Building a superpotential for a deep Gaussian cluster potential with Coulomb repulsion, one function at a time

In the continuum in three dimensions, H = −10.4∇² + V(r), in MeV and fm, with V(r) = −120e^(−0.2r²) + 6 erf(0.75r)/r. Bound the lowest level E with ℓ = 0 and with ℓ = 1 by factorizing H. Errors are relative to the binding energy.

Bounds are rounded outwards (lower ones down, upper ones up). Errors come from the printed numbers, unless stated otherwise.

For ℓ = 0 and any φ(r), let A = d/dr − 1/r + φ. On reduced radial functions H = 10.4A†A + L, where L = V + 10.4(φ′ + 2φ/r − φ²), so E ≥ inf L (Barta), as A†A ≥ 0. If the solution of Au = 0 has a finite norm and energy, it gives the upper bound ⟨L⟩. Maximizing inf L is a convex problem. Of 22 candidate terms, each step adds the one that does best and can be rounded and proved in interval arithmetic, with near ties going to the shorter formula. A few of the others, picked by rank, are compared with it, using unrounded and uncertified optima. The tables give each step's bounds, L at a few radii, and the time to round and prove the lower bound. Errors are measured from the middle of the node count's interval.

1. Alone, r e^(−0.2r) leaves an error of 1.9%. Using r e^(−0.04r²) instead would make it 1.3 times as large, and using r/(4 + r²) instead would make it 3.0 times as large. With φ = 1.56r e^(−0.2r), L = 6 erf(0.75r)/r + 48.672e^(−0.2r) − 3.2448r e^(−0.2r) − 25.30944r²e^(−0.4r) − 120e^(−0.2r²) ≥ −73.8, tightest at r ≈ 0.96 and 5.4.
2. Adding r e^(−0.04r²) removes 68% of the error. That gain would be 34% as large with r e^(−2r), under 1% with 1/√r and under 1% with 1/(5 + r). With φ = 0.6r e^(−0.2r) + 0.822r e^(−0.04r²), L = 6 erf(0.75r)/r + 18.72e^(−0.2r) − 1.248r e^(−0.2r) + 25.6464e^(−0.04r²) − 0.683904r²e^(−0.04r²) − 3.744r²e^(−0.4r) − 10.25856r²e^(−0.04r(5 + r)) − 7.0271136r²e^(−0.08r²) − 120e^(−0.2r²) ≥ −72.85, tightest at r ≈ 0.83.
3. Adding r e^(−0.25r²) removes 97% of the error. That gain would be 92% as large with r e^(−0.5r), under 1% with 1/√r and under 1% with 1/(2 + r). With φ = −0.02r e^(−0.2r) + 1.2832r e^(−0.04r²) + 0.0992r e^(−0.25r²), φ′ = 0.004(r − 5)e^(−0.2r) + 0.051328(25 − 2r²)e^(−0.04r²) + 0.0496(2 − r²)e^(−0.25r²) and L ≥ −72.417, tightest at r ≈ 0 and 1.0.
4. Adding r/(4 + r²) removes 87% of the error. That gain would be 93% as large with r e^(−2r). With φ = 0.012r e^(−0.2r) + 1.2785r e^(−0.04r²) + 0.1327r e^(−0.25r²) − 0.2391r/(4 + r²), φ′ = 0.0024(5 − r)e^(−0.2r) + 0.05114(25 − 2r²)e^(−0.04r²) + 0.06635(2 − r²)e^(−0.25r²) + 0.2391(2 + r)(r − 2)/(4 + r²)² and L ≥ −72.4048, tightest at r ≈ 1.2 and 2.1.

A validated node count gives −72.40300 < E < −72.40299.
step | lower | error | upper | error | L(0.2) | L(0.56) | L(0.97) | L(1.5) | L(2) | time
1 | −73.8 | 1.9% | u ∉ L² | – | −68.8 | −72.4 | −73.8 | −71.8 | −68.2 | 10 ms
2 | −72.85 | 0.62% | u ∉ L² | – | −71.49 | −72.61 | −72.79 | −71.91 | −71.20 | 40 ms
3 | −72.417 | 0.019% | u ∉ L² | – | −72.392 | −72.395 | −72.416 | −72.394 | −72.390 | 80 ms
4 | −72.4048 | 0.0025% | u ∉ L² | – | −72.3983 | −72.4044 | −72.4041 | −72.4032 | −72.4038 | 90 ms

Refitting without one term multiplies the final unrounded error by 1.8 (r e^(−0.2r)), 800 (r e^(−0.04r²)), 38 (r e^(−0.25r²)) and 8.3 (r/(4 + r²)). At step 4 the dual optimum (uncertified), the lowest-energy distribution that these terms can't rule out, puts probabilities 0.37, 0.56 and 0.07 at r ≈ 0.518, 1.20 and 2.13. Its ⟨r⟩ ≈ 1.01 and ⟨V⟩ ≈ −91.6 compare with the true 1.01 and −91.6.

For ℓ = 1, L = V + 10.4(φ′ + 4φ/r − φ²).

1. Alone, r e^(−0.2r) leaves an error of 7.1%. Using r e^(−0.04r²) instead would make it 1.1 times as large, and using r/(4 + r²) instead would make it 1.7 times as large. With φ = 1.41r e^(−0.2r), L = 6 erf(0.75r)/r + 73.32e^(−0.2r) − 2.9328r e^(−0.2r) − 20.67624r²e^(−0.4r) − 120e^(−0.2r²) ≥ −50.3, tightest at r ≈ 0.91.
2. Adding r e^(−0.04r²) removes 54% of the error. That gain would be 91% as large with r e^(−0.5r). With φ = 0.7r e^(−0.2r) + 0.65r e^(−0.04r²), L = 6 erf(0.75r)/r + 36.4e^(−0.2r) − 1.456r e^(−0.2r) + 33.8e^(−0.04r²) − 0.5408r²e^(−0.04r²) − 5.096r²e^(−0.4r) − 9.464r²e^(−0.04r(5 + r)) − 4.394r²e^(−0.08r²) − 120e^(−0.2r²) ≥ −48.5, tightest at r ≈ 0.82.
3. Adding r e^(−0.25r²) removes 97% of the error. That gain would be 98% as large with r e^(−0.5r). With φ = −0.06r e^(−0.2r) + 1.229r e^(−0.04r²) + 0.137r e^(−0.25r²), φ′ = 0.012(r − 5)e^(−0.2r) + 0.04916(25 − 2r²)e^(−0.04r²) + 0.0685(2 − r²)e^(−0.25r²) and L ≥ −47.011, tightest at r ≈ 0 and 1.3.

A validated node count gives −46.9632 < E < −46.9631.
step | lower | error | upper | error | L(0.4) | L(0.92) | L(1.4) | L(1.9) | L(3) | time
1 | −50.3 | 7.1% | u ∉ L² | – | −47.5 | −50.3 | −48.2 | −43.9 | −38.5 | 10 ms
2 | −48.5 | 3.3% | u ∉ L² | – | −47.5 | −48.4 | −47.2 | −45.4 | −45.7 | 20 ms
3 | −47.011 | 0.10% | u ∉ L² | – | −46.853 | −46.949 | −47.008 | −46.931 | −46.984 | 50 ms

At step 2 the dual optimum (uncertified), the lowest-energy distribution that these terms can't rule out, puts probabilities 0.743 and 0.257 at r ≈ 0.831 and 4.13. Its ⟨r⟩ ≈ 1.68 and ⟨V⟩ ≈ −75.0 compare with the true 1.42 and −75.8.